Bottom of the lowest band, from local energies, in a rectangular lattice with plane group pm

A particle in the infinite continuum has H = −∇² + V, where

V = 0.2 C₁ + 0.1 C₂ + 0.2 C₃
C₁ = cos y
C₂ = cos x
C₃ = cos x sin y

The coordinates are the phases bᵢ·r of the cell's reciprocal basis, so ∇² = ∂x² + 0.75∂y², with energies in units of ħ²b₁²/2m. Reciprocal vectors G = (h, j) have integer entries, and |G|² = h² + 0.75j². Bound the least energy E₀, which is measured from V's mean.

Bounds are rounded outwards (lower ones down, upper ones up). Percentages come from the printed numbers.

Term by term V ≥ −(0.2×1 + 0.1×1 + 0.2×1) = −0.5, and subdividing the cell proves V ≥ v = −0.383. To improve on E₀ ≥ −0.383, write H = (∇ + ∇S)†·(∇ + ∇S) + ε, with S real and periodic. Here ε = V + ∇²S − |∇S|² is the local energy of exp(−S). The first term is nonnegative and annihilates exp(−S), so min ε ≤ E₀ ≤ max ε (Barta).

Build S from C₁, C₂ and C₃. Each symmetrized wave C below has −∇²C = tC, so its coefficient in ∇Cᵢ·∇Cⱼ is that in CᵢCⱼ times (tᵢ + tⱼ − t)/2.

wave | t | size at most
C₁ | 0.75 | 1
C₂ | 1 | 1
C₃ | 1.75 | 1
C₄ = sin y | 0.75 | 1
C₅ = cos x cos y | 1.75 | 1
C₆ = cos 2y | 3 | 1
C₇ = cos 2x | 4 | 1
C₈ = cos x sin 2y | 4 | 1
C₉ = cos 2x sin y | 4.75 | 1
C₁₀ = cos 2x cos 2y | 7 | 1

C₁² = 1/2 + (1/2) C₆, so |∇C₁|² = 3/8 − (3/8) C₆
C₁C₂ = C₅, so ∇C₁·∇C₂ = 0
C₁C₃ = (1/2) C₈, so ∇C₁·∇C₃ = −(3/8) C₈
C₂² = 1/2 + (1/2) C₇, so |∇C₂|² = 1/2 − (1/2) C₇
C₂C₃ = (1/2) C₄ + (1/2) C₉, so ∇C₂·∇C₃ = (1/2) C₄ − (1/2) C₉
C₃² = 1/4 − (1/4) C₆ + (1/4) C₇ − (1/4) C₁₀, so |∇C₃|² = 7/16 − (1/16) C₆ − (1/16) C₇ + (7/16) C₁₀

For S = s₁C₁ + s₂C₂ + s₃C₃, ε has mean −0.375 s₁² − 0.5 s₂² − 0.4375 s₃², and its terms include C₁ times 0.2 − 0.75 s₁, C₂ times 0.1 − s₂ and C₃ times 0.2 − 1.75 s₃.

The coefficients 4/15, 0.1 and 4/35 would make ∇²S cancel V. Tuned for a term-by-term estimate, S = 0.26 C₁ + 0.1 C₂ + 0.11 C₃ gives
ε = −0.03564375 + 0.005 C₁ + 0.0075 C₃ − 0.011 C₄ + 0.02610625 C₆ + 0.00575625 C₇ + 0.02145 C₈ + 0.011 C₉ − 0.00529375 C₁₀.
The waves add up to at most 0.09311 in size, so E₀ ≥ −0.1288.

Tuned for the true minimum, S = 0.22 C₁ + 0.082 C₂ + 0.11 C₃ gives
ε = −0.02680575 + 0.035 C₁ + 0.018 C₂ + 0.0075 C₃ − 0.00902 C₄ + 0.01890625 C₆ + 0.00411825 C₇ + 0.01815 C₈ + 0.00902 C₉ − 0.00529375 C₁₀.
At (π/2, π/2), ε ≈ −0.0732, and subdivision proves −0.0803 ≤ ε ≤ 0.053 everywhere.

Since min ε is concave in S, it can be maximized numerically, and then proved by subdivision. The listed waves join S in order of their terms' sizes in the last ε above. The shortfall is measured from the upper end of −0.03648 ≤ E₀ ≤ −0.03647, which Ritz's method and a Schur complement give in 480 fully symmetric functions (the ground state is positive, so it has that symmetry).

waves in S | rounded coefficients of C₁, C₂, C₃ | E₀ ≥ | relative shortfall | time
C₁, C₂ and C₃ | 0.21, 0.082, 0.11 | −0.0799 | 119% | 46 ms
+ C₆, C₈ | 0.25, 0.095, 0.11 | −0.0587 | 61% | 56 ms
+ C₄, C₉, C₁₀ | 0.26, 0.096, 0.11 | −0.0459 | 26% | 64 ms
+ C₅, C₇ | 0.25, 0.100, 0.11 | −0.0420 | 15% | 86 ms
+ 10 more from the previous row's ε | 0.26, 0.099, 0.11 | −0.0390 | 6.9% | 91 ms
+ 20 more from the previous row's ε | 0.26, 0.098, 0.11 | −0.0382 | 4.7% | 0.3 s

Add one wave to C₁, C₂ and C₃ and optimize again, for six of the seven others. C₄ with a rounded coefficient of −0.019 gives E₀ ≥ −0.0676 (removing 28% of the shortfall), C₆ with 0.0095 gives −0.0603 (45%), C₇ with 0.0038 gives −0.0683 (27%), C₉ with 0.0034 gives −0.0667 (30%) and C₁₀ with −0.0024 gives −0.0703 (22%). C₈ removes little or nothing.

Second-order perturbation theory gives −0.2²×(1/2)/0.75 − 0.1²×(1/2)/1 − 0.2²×(1/4)/1.75 ≈ −0.03738, which is provably too low, by about 2.5% of |E₀|.